The lowest σ level of LiHe⁴⁺ at R = 0.25, by local energies

In atomic units and in the 3D continuum, one electron has h = −∇²/2 − 3/r₁ − 2/r₂, with the two centres fixed 0.25 apart. Bound its lowest energy E.

Final and intermediate bounds are rounded outwards (lower ones down, upper ones up), with their coefficients and those of P rounded in the safe direction. Gaps come from the printed bounds.

1. The united atom. Giving the centres 3/5 and 2/5 of the kinetic energy makes h an average of two atoms of charge 5: E ≥ −5²/2 = −12.5.

2. Separation. Put ξ = (r₁ + r₂)/0.25, η = (r₂ − r₁)/0.25, x = (1 − η)/2 and ψ = (ξ + c)^σ·e^(βη − pξ)P(x), with σ = 1.25/(2p) − 1. Then hψ/ψ + 2p²/0.25² = (GP/P − f)/(2r₁r₂), where y = 1/(ξ + c),
f = σ[2pc + σ + 1 − 2(p(c² − 1) + cσ)y + (σ − 1)(c² − 1)y²] and GP = x(1 − x)(4(p² − β²)P + 4βP′ − P″) + (1 − 2x)((2β − 0.25)P − P′).
By Barta's inequality, P > 0 and GP ≥ P·max f prove that h is at least −2p²/R², with R the distance between the centres. P comes from the power series, and a polynomial is nonnegative on [0, 1] if its coefficients' running sums are.
At p = 0.582, σ = 1.25/1.164 − 1 ≈ 0.073883, and c = 0.96 gives f ≤ 0.1620 − 0.0037y + 0.0054y² ≤ 0.162 for 0 < y ≤ 1/1.96.
With β = 0.2, P = 1 − 0.02x + 0.21x² has GP − 0.162P = 0.008 − 0.000864x + 0.39668608x² − 0.12417392x³ − 0.25092816x⁴, with running sums 0.008, 0.007136, 0.40382208, 0.27964816, 0.02872.
So E ≥ −2·0.582²/0.25² ≥ −10.8392.
At p = 0.575, σ = 1.25/1.15 − 1 ≈ 0.086957, and c = 0.95 gives f ≤ 0.1896 − 0.0046y + 0.0078y² ≤ 0.1896 for 0 < y ≤ 1/1.95.
With β = 0.2, P = 1 − 0.04x + 0.188x² + 0.028x³ has GP − 0.1896P = 0.0004 + 0.000084x + 0.0043552x² + 0.3099412x³ − 0.2616x⁴ − 0.03255x⁵, with running sums 0.0004, 0.000484, 0.0048392, 0.3147804, 0.0531804, 0.0206304.
So E ≥ −2·0.575²/0.25² = −10.58.
At p = 0.5715, σ = 1.25/1.143 − 1 ≈ 0.093613, and c = 0.944 gives f ≤ 0.20339 − 0.00489y + 0.00924y² ≤ 0.20339 for 0 < y ≤ 1/1.944.
With β = 0.1, P = 1 − 0.2534x + 0.2056x² − 0.0184x³ + 0.0124x⁴ has GP − 0.20339P = 0.00001 + 0.000098026x + 0.0002358394x² + 0.000762467x³ + 0.001253388x⁴ + 0.0204066292x⁵ − 0.0157039676x⁶, with running sums 0.00001, 0.000108026, 0.0003438654, 0.0011063324, 0.0023597204, 0.0227663496, 0.007062382.
So E ≥ −2·0.5715²/0.25² ≥ −10.4516.

3. A trial state. Take e^(−0.55ξ)Y with Y = 1 + 0.13η + 0.06η². The volume element is (ξ² − η²)dξ dη. So for charges Z₁ and Z₂ and a decay rate w in ξ, ⟨h⟩ = 2⟨w²(ξ² − 1) + (1 − η²)Y′²/Y² − R(Z₁ + Z₂)ξ − R(Z₁ − Z₂)η⟩/(R²⟨ξ² − η²⟩), with separate averages over ξ and η. The weight e^(−1.1ξ) on ξ > 1 gives ⟨ξ⟩ = 21/11 and ⟨ξ²⟩ = 541/121. Also
Y² = 1 + 0.26η + 0.1369η² + 0.0156η³ + 0.0036η⁴ and (1 − η²)Y′² = 0.0169 + 0.0312η − 0.0025η² − 0.0312η³ − 0.0144η⁴.
The weight Y² has mean about 1.0463533 on |η| < 1, and gives ⟨η⟩ ≈ 0.08580913, ⟨η²⟩ ≈ 0.3452253 and ⟨(1 − η²)Y′²/Y²⟩ = 1978/156953. So
⟨h⟩ ≈ 2(0.55²·3.471074 + 0.01260250 − 1.25·1.909091 − 0.25·0.08580913)/(0.25²(4.471074 − 0.3452253)), and ⟨h⟩ ≤ −10.4334.

Result: −10.4516 ≤ E ≤ −10.4334. Relative to the trial state's total binding, 10.4334, the gaps are 19.8% (united atom), 3.9% (P of degree 2), 1.4% (P of degree 3) and 0.17% (P of degree 4). Numerical separation gives −10.4358 (uncertified), 0.0158 above the lower bound and 0.0024 below the upper. At p = 0.5715, the best functions of ξ and η would have max f ≈ 0.202925 and min GP/P ≈ 0.204987 (uncertified), where the proof has 0.20339 for both.
With the centres' own energy 6/0.25, the total lies between 13.5484 and 13.5666, at least 18.0484 above the separated limit −9/2.